Spectral gap of a quantum graph with twelve vertices and 15 wires

The wires are AB, AG, AJ, BD, DI, EG, EK, FH, FI of length 1; BC, CE, CF, DH, GI, HL of length 2. The Hamiltonian is −d²/dx², with ψ continuous and outgoing slopes that add up to zero at each vertex, so λ₁ = 0. Bound the gap λ₂. Does deleting a wire raise it or lower it?

Bounds are rounded outwards (lower ones down, upper ones up). Percentages and ratios come from the printed bounds.

Cutting AJ, EK or HL disconnects the graph, so rearrangement compares it only with an interval of the same length 21 (Nicaise): λ₂ ≥ π²/441 ≥ 0.0223.

From above, take ψ linear on each wire, with A = −4, B = −2, C = −2, D = 2, E = −6, F = 3, G = −4, H = 7, I = 1, J = −4, K = −7, L = 12.

wire | ℓ | ∫ψ′² | ∫ψ | ∫ψ²
AB | 1 | 4 | −3 | 28/3
AG | 1 | 0 | −4 | 16
AJ | 1 | 0 | −4 | 16
BC | 2 | 0 | −4 | 8
BD | 1 | 16 | 0 | 4/3
CE | 2 | 8 | −8 | 104/3
CF | 2 | 25/2 | 1 | 14/3
DH | 2 | 25/2 | 9 | 134/3
DI | 1 | 1 | 3/2 | 7/3
EG | 1 | 4 | −5 | 76/3
EK | 1 | 1 | −13/2 | 127/3
FH | 1 | 16 | 5 | 79/3
FI | 1 | 4 | 2 | 13/3
GI | 2 | 25/2 | −3 | 26/3
HL | 2 | 25/2 | 19 | 554/3
all | 21 | 104 | 0 | 1286/3

Its mean is zero, so λ₂ ≤ 104/(1286/3) = 156/643 ≤ 0.2427.

On all such functions, ∫ψ′² − 0.21∫ψ² has the diagonal (2.79, 2.22, 1.08, 2.22, 2.22, 2.22, 2.22, 1.65, 2.22, 0.93, 0.93, 0.36) and the off-diagonals −1.035 for ℓ = 1 and −0.57 for ℓ = 2. Of its pivots 2.79, 1.84, 0.903, 1.52, 1.83, 1.75, 0.911, 0.558, −5.19, 0.613, 0.471, 0.074, one is negative, so these functions' gap exceeds 0.21. The rest of a general ψ vanishes at the vertices, adds its energy without a cross term, and costs at least π²/4. By Cauchy–Schwarz, 1/λ₂ ≤ 1/0.21 + 4/π², so λ₂ ≥ 0.1935. Dividing the wires into equal elements, the same two arguments give:

length | nodes | lower | upper | width/upper | time
1 | 18 | 0.2234 | 0.2286 | 2.3% | 1 ms
1/2 | 39 | 0.2241 | 0.2255 | 0.62% | 2 ms
1/4 | 81 | 0.22431 | 0.22464 | 0.15% | 8 ms
1/8 | 165 | 0.224355 | 0.224436 | 0.036% | 20 ms

On a wire of length ℓ, a solution of energy k² is fixed by its end values, which allows an exact count. The number of levels below k² is Σ⌊kℓ/π⌋ plus the number of negative Gaussian pivots of the vertex matrix with diagonal Σ cot kℓ and off-diagonals −1/sin kℓ.

Here every kℓ is below π, so only the pivots count.

k | pivots, A to L | count
0.47367 | 5.85, 3.80, 1.76, 3.07, 3.68, 3.43, 1.56, 0.482, −44.6, 1.17, 0.890, 4.6×10⁻⁵ | 1
0.47368 | 5.85, 3.80, 1.76, 3.07, 3.68, 3.43, 1.56, 0.482, −44.6, 1.17, 0.890, −2.0×10⁻⁵ | 2

The count alone gives 0.2243632 ≤ λ₂ ≤ 0.2243728, and its lower bound is 10 times the first one.

Deleting a wire removes both a connection and some length. The same count is repeated for each wire that lies on a loop.

deleted | trial ψ at its vertices | new λ₂ ≥ | new λ₂ ≤ | change of midpoint
CF | −2, 3 | 0.16417 | 0.16418 | −27%
DH | 2, 7 | 0.18289 | 0.18290 | −18%
GI | −4, 1 | 0.17317 | 0.17318 | −23%
BD | −2, 2 | 0.15092 | 0.15093 | −33%
CE | −2, −6 | 0.20195 | 0.20196 | −10%
FH | 3, 7 | 0.13355 | 0.13356 | −40%
AB | −4, −2 | 0.17571 | 0.17572 | −22%
EG | −6, −4 | 0.16490 | 0.16491 | −27%
FI | 3, 1 | 0.19150 | 0.19151 | −15%
DI | 2, 1 | 0.22359 | 0.22360 | −0.34%
AG | −4, −4 | 0.22235 | 0.22236 | −0.90%
BC | −2, −2 | 0.22750 | 0.22751 | +1.4%

Among these, the largest rise is 1.4%, for BC, and the largest fall is 40%, for FH.